Onsager's lower bound for Th¹⁸⁺

The thorium ion Th¹⁸⁺ has 72 electrons and a fixed nucleus, with H = Σᵢ(−½∇ᵢ² − 90/rᵢ) + W (continuum, nonrelativistic, atomic units), where W sums 1/rᵢⱼ over 2556 pairs. Bound its lowest energy E by replacing W with a one-electron potential.

Bounds are rounded outwards (lower ones down, upper ones up). Gaps and percentages come from the printed numbers.

The Hartree–Fock determinant [Xe] 4f¹⁴ 5d⁴ ⁵D gives E ≤ −24253. Its repulsion, 8090, is a spherical Hartree energy of 8493 less X = 403 for exchange and self-interaction. Dropping W leaves hydrogenic shells with 2, 8, 18, 32 and 12 electrons, so E ≥ −90²(2/2 + 8/8 + 18/18 + 32/32 + 12/50) = −34344.

Smear each electron into a unit cloud ∝ exp(−|x − xᵢ|²/s²). By Newton's theorem two clouds repel by at most 1/rᵢⱼ, and the 72 clouds minus any screening charge σ have positive Coulomb energy, a square that we drop. If σ is a sum of Gaussians with charges q and radii a,

W ≥ Σᵢu(rᵢ) − D,  u(r) = Σq erf(r/√(a² + s²))/r − 1/(√(2π)s),  D = ΣΣqq′/√(π(a² + a′²)).

The electrons are now independent, so E is at least the sum of the 72 lowest levels of −½∇² − 90/r + u, less D. One Gaussian, with q = 58.6, a = 0.19 and s = 0.053, makes u = 58.6 erf(r/√0.038909)/r − 1/(0.053√(2π)) and D = 58.6²/(0.19√(2π)) ≤ 7210.28. Sturm counts bound the levels from below, per electron: 1s² −3723.38, 2s² −698.98, 2p⁶ −695.05, 3s² −184.19, 3p⁶ −177.67, 3d¹⁰ −163.46, 4s² −69.63, 4p⁶ −65.43, 4d¹⁰ −56.50, 4f¹⁴ −41.83, 5s² −40.88, 5p⁶ −39.06, 5d⁴ −35.39, so E ≥ −18224.16 − 7210.28 ≥ −25435.

Mean radii run from 0.017 to 0.83, so let each electron take, at each r, the allowed s that makes u largest. Each row refits the parameters (the first four rows start from the later ones), and its gap is measured from −24253.

Gaussians in σ | total charge | allowed widths | E ≥ | gap | gap/X | seconds
1 | 58.6 | 0.053 | −25435 | 1182 | 2.93 | 0.5
5 | 71.98 | 0.042 | −25026 | 773 | 1.92 | 0.5
4 | 72.2 | 0.025, 0.082 | −24773 | 520 | 1.29 | 0.8
5 | 72.17 | 0.019, 0.044, 0.11 | −24709 | 456 | 1.13 | 0.8
1 | 57.9 | all | −25221 | 968 | 2.40 | 0.4
2 | 67.3 | all | −24698 | 445 | 1.10 | 0.5
3 | 70.3 | all | −24651 | 398 | 0.988 | 1
4 | 71.7 | all | −24643 | 390 | 0.968 | 2
5 | 71.9 | all | −24642 | 389 | 0.965 | 2

Of the first row's gap, more Gaussians alone remove 35%, free widths alone 18%, and both 67%.

With the single width 0.042, (q, a) = (0.88, 0.039), (4.5, 0.055), (14.3, 0.1), (33.4, 0.27), (18.9, 0.62) gives D ≤ 8015.75 and, per electron, the lower bounds 1s² −3651.96, 2s² −655.62, 2p⁶ −644.56, 3s² −176.73, 3p⁶ −168.13, 3d¹⁰ −148.67, 4s² −58.77, 4p⁶ −54.50, 4d¹⁰ −45.70, 4f¹⁴ −33.15, 5s² −28.53, 5p⁶ −26.81, 5d⁴ −23.57, so E ≥ −17009.30 − 8015.75 ≥ −25026.

The last row's (q, a) = (1.6, 0.016), (5.4, 0.043), (15, 0.11), (32.1, 0.28), (17.8, 0.62) gives D ≤ 8408.03 (the unrounded sum of self-energies near 63.8, 271, 816, 1468, 204 and cross terms near 212, 244, 207, 51.8, 774, 690, 175, 1806, 478, 948). At a few radii, with one term for each Gaussian and the smeared electron's self-energy last, adding the terms as rounded:

r | best s | u(r) | screened charge 90 − ru
0.01 | 0.012 | 83 + 134 + 153 + 129 + 32 − 33 = 498 | 85.0
0.03 | 0.017 | 50 + 115 + 148 + 129 + 32 − 23 = 451 | 76.5
0.1 | 0.037 | 16.0 + 53.3 + 116.5 + 123.1 + 32.1 − 10.8 = 330.2 | 57.0
0.3 | 0.086 | 5.3 + 18.0 + 49.9 + 91.2 + 29.8 − 4.6 = 189.6 | 33.1
1 | 0.34 | 1.60 + 5.40 + 15.00 + 32.06 + 16.99 − 1.17 = 69.88 | 20.1

Its lowest levels, beside those of the bare nucleus:

subshell | electrons | −90²/2n² | level ≥ | running sum
1s | 2 | −4050 | −3567.64 | −7135.28
2s | 2 | −1013 | −631.98 | −8399.24
2p | 6 | −1013 | −612.99 | −12077.18
3s | 2 | −450 | −169.94 | −12417.06
3p | 6 | −450 | −160.40 | −13379.46
3d | 10 | −450 | −142.21 | −14801.56
4s | 2 | −253 | −53.27 | −14908.10
4p | 6 | −253 | −48.82 | −15201.02
4d | 10 | −253 | −40.41 | −15605.12
4f | 14 | −253 | −28.72 | −16007.20
5s | 2 | −162 | −21.47 | −16050.14
5p | 6 | −162 | −19.64 | −16167.98
5d | 4 | −162 | −16.33 | −16233.30

So E ≥ −16233.30 − 8408.03 ≥ −24642, and the gap of 389 is 1.6% of the upper bound's size and 4.8% of the repulsion. Deleting each Gaussian in turn, without refitting, costs 59, 335, 1125, 1795 and 219.

Evaluating each step in the determinant splits the gap (uncertified):

source | first row | last row
smearing | 502 | 168
square: clouds about their spherical mean | 290 | 216
square: that mean minus σ | 319 | 1
the rest: orbital relaxation, mesh and rounding | 71 | 4

The hole energy, u minus the potential of σ, stands in for exchange. Per electron:

orbital | ⟨r⟩ | s there | exchange | hole energy | ratio
1s | 0.017 | 0.013 | −31.7 | −48.4 | 1.5
2s | 0.070 | 0.029 | −13.2 | −22.9 | 1.7
2p | 0.059 | 0.025 | −13.2 | −25.5 | 1.9
3s | 0.18 | 0.056 | −6.80 | −12.3 | 1.8
3p | 0.17 | 0.054 | −6.67 | −13.0 | 1.9
3d | 0.14 | 0.046 | −6.51 | −13.7 | 2.1
4s | 0.37 | 0.10 | −3.67 | −6.63 | 1.8
4p | 0.37 | 0.10 | −3.52 | −6.71 | 1.9
4d | 0.37 | 0.10 | −3.23 | −6.68 | 2.1
4f | 0.36 | 0.10 | −2.82 | −6.55 | 2.3
5s | 0.75 | 0.24 | −1.49 | −3.07 | 2.1
5p | 0.78 | 0.25 | −1.31 | −2.99 | 2.3
5d | 0.83 | 0.27 | −1.19 | −2.75 | 2.3

Summed over the determinant's electrons, hole energies overshoot exchange by 33, 93, 121, 112 and 19 in shells n = 1, 2, 3, 4 and 5. The gap is 25 times the 5d orbital's binding energy, 15.6, far too coarse for ionization energies.